Local energies for atoms coupled to cavities on the complete bipartite graph of 3 + 4 sites

The bonds ⟨ij⟩ are 1–4, 1–5, 1–6, 1–7, 2–4, 2–5, 2–6, 2–7, 3–4, 3–5, 3–6, 3–7. N bosonic excitations hop by −Σ t(bᵢ†bⱼ + bⱼ†bᵢ). On sites 4, 5, 6 and 7 a two-level atom holds at most one, at energy δ, and elsewhere a cavity holds any number, at energy 0. Enclose the lowest eigenvalue E₀ for
  (a) N = 3; t = 2; δ = 1
  (b) N = 3; t = 1; δ = −2
  (c) N = 3; t = 1; δ = −8

Bounds are rounded outwards (lower ones down, upper ones up). Percentages come from the rounded numbers as printed.

(a) Use the symmetric wavefunction ψ of the N positions, labelled by the sites' occupations. A hop from a site with n bosons then carries a factor n. No off-diagonal element is positive, so by Perron–Frobenius some ground state is nonnegative and has every symmetry. Up to the site permutations (4 5 6 7), (1 2), (1 3) and (4 5), the amplitudes (with their weights) are ψ₁ on 3000000 (3), ψ₂ on 2100000 (18), ψ₃ on 2001000 (36), ψ₄ on 1110000 (6), ψ₅ on 1101000 (72), ψ₆ on 1001100 (108), ψ₇ on 0001110 (24). The weight w counts the configurations that share an amplitude, times N!/Π nᵢ!. H is symmetric for the squared norm Σ wψ², and ⟨H⟩ = Σ wψ(Hψ)/Σ wψ². On the amplitudes, H acts as
  (Hψ)₁ = −24ψ₃
  (Hψ)₂ = −8ψ₃ − 16ψ₅
  (Hψ)₃ = −2ψ₁ − 4ψ₂ + ψ₃ − 12ψ₆
  (Hψ)₄ = −24ψ₅
  (Hψ)₅ = −4ψ₂ − 2ψ₄ + ψ₅ − 12ψ₆
  (Hψ)₆ = −4ψ₃ − 8ψ₅ + 2ψ₆ − 4ψ₇
  (Hψ)₇ = −18ψ₆ + 3ψ₇
The row sums are −24, −24, −17, −24, −17, −14, −15, so E₀ ≥ −24 (Gershgorin).

For any positive ψ, the lowest level is a weighted average of the entry-by-entry ratios Hψ/ψ, as the overlap of ψ with that nonnegative ground state shows. So the least ratio is a lower bound (Barta), while ⟨H⟩ is an upper bound. ψ = (6, 6, 4, 6, 4, 3, 3) gives Hψ = (−96, −96, −68, −96, −68, −54, −45), with ratios −16, −16, −17, −16, −17, −18, −15. The least gives E₀ ≥ −18, and ⟨H⟩ = (−1728 − 10368 − 9792 − 3456 − 19584 − 17496 − 3240)/(108 + 648 + 576 + 216 + 1152 + 972 + 216) = −152/9 ≤ −16.8888.

ψ = (20, 20, 14, 20, 14, 11, 10) gives Hψ = (−336, −336, −238, −336, −238, −186, −168), with ratios of about −16.8, −16.8, −17, −16.8, −17, −16.91, −16.8. The least gives E₀ ≥ −17, and ⟨H⟩ = (−20160 − 120960 − 119952 − 40320 − 239904 − 220968 − 40320)/(1200 + 7200 + 7056 + 2400 + 14112 + 13068 + 2400) ≤ −16.9193.

Hence −17 ≤ E₀ ≤ −16.9193, a gap of 0.48% of the trial energy's depth below the best unsymmetrized configuration (at 0). Numerically (uncertified) E₀ ≈ −16.9195, so the lower bound has over 99% of the slack.

(b) Now
  (Hψ)₁ = −12ψ₃
  (Hψ)₂ = −4ψ₃ − 8ψ₅
  (Hψ)₃ = −ψ₁ − 2ψ₂ − 2ψ₃ − 6ψ₆
  (Hψ)₄ = −12ψ₅
  (Hψ)₅ = −2ψ₂ − ψ₄ − 2ψ₅ − 6ψ₆
  (Hψ)₆ = −2ψ₃ − 4ψ₅ − 4ψ₆ − 2ψ₇
  (Hψ)₇ = −9ψ₆ − 6ψ₇
The row sums are −12, −12, −11, −12, −11, −12, −15, so E₀ ≥ −15.

ψ = (3, 3, 3, 3, 3, 3, 4) gives Hψ = (−36, −36, −33, −36, −33, −38, −51), with ratios of about −12, −12, −11, −12, −11, −12.67, −12.75. The least gives E₀ ≥ −51/4 = −12.75, and ⟨H⟩ = (−324 − 1944 − 3564 − 648 − 7128 − 12312 − 4896)/(27 + 162 + 324 + 54 + 648 + 972 + 384) ≤ −11.9859.

ψ = (11, 11, 11, 11, 11, 13, 20) gives Hψ = (−132, −132, −133, −132, −133, −158, −237), with ratios of about −12, −12, −12.09, −12, −12.09, −12.15, −11.85. The least gives E₀ ≥ −158/13 ≥ −12.1539, and ⟨H⟩ = (−4356 − 26136 − 52668 − 8712 − 105336 − 221832 − 113760)/(363 + 2178 + 4356 + 726 + 8712 + 18252 + 9600) ≤ −12.0578.

ψ = (51, 51, 51, 51, 51, 60, 89) gives Hψ = (−612, −612, −615, −612, −615, −724, −1074), with ratios of about −12, −12, −12.06, −12, −12.06, −12.07, −12.07. The least gives E₀ ≥ −1074/89 ≥ −12.0675, and ⟨H⟩ = (−93636 − 561816 − 1129140 − 187272 − 2258280 − 4691520 − 2294064)/(7803 + 46818 + 93636 + 15606 + 187272 + 388800 + 190104) ≤ −12.0594.

Hence −12.0675 ≤ E₀ ≤ −12.0594, a gap of 0.13% of the trial energy's depth below the best unsymmetrized configuration (at −6). Numerically E₀ ≈ −12.05945, so the lower bound has over 99% of the slack.

(c) Now
  (Hψ)₁ = −12ψ₃
  (Hψ)₂ = −4ψ₃ − 8ψ₅
  (Hψ)₃ = −ψ₁ − 2ψ₂ − 8ψ₃ − 6ψ₆
  (Hψ)₄ = −12ψ₅
  (Hψ)₅ = −2ψ₂ − ψ₄ − 8ψ₅ − 6ψ₆
  (Hψ)₆ = −2ψ₃ − 4ψ₅ − 16ψ₆ − 2ψ₇
  (Hψ)₇ = −9ψ₆ − 24ψ₇
The row sums are −12, −12, −17, −12, −17, −24, −33, so E₀ ≥ −33.

ψ = (1, 1, 1, 1, 1, 2, 6) gives Hψ = (−12, −12, −23, −12, −23, −50, −162), with ratios −12, −12, −23, −12, −23, −25, −27. The least gives E₀ ≥ −27, and ⟨H⟩ = (−36 − 216 − 828 − 72 − 1656 − 10800 − 23328)/(3 + 18 + 36 + 6 + 72 + 432 + 864) = −1368/53 ≤ −25.8113.

ψ = (1, 1, 2, 1, 2, 5, 19) gives Hψ = (−24, −24, −49, −24, −49, −130, −501), with ratios of about −24, −24, −24.5, −24, −24.5, −26, −26.37. The least gives E₀ ≥ −501/19 ≥ −26.3685, and ⟨H⟩ = (−72 − 432 − 3528 − 144 − 7056 − 70200 − 228456)/(3 + 18 + 144 + 6 + 288 + 2700 + 8664) ≤ −26.2106.

ψ = (2, 2, 3, 2, 3, 8, 32) gives Hψ = (−36, −36, −78, −36, −78, −210, −840), with ratios −18, −18, −26, −18, −26, −26.25, −26.25. The least gives E₀ ≥ −105/4 = −26.25, and ⟨H⟩ = (−216 − 1296 − 8424 − 432 − 16848 − 181440 − 645120)/(12 + 72 + 324 + 24 + 648 + 6912 + 24576) ≤ −26.2151.

Hence −26.25 ≤ E₀ ≤ −26.2151, a gap of 1.6% of the trial energy's depth below the best unsymmetrized configuration (at −24). Numerically E₀ ≈ −26.2252, so the lower bound has 71% of the slack.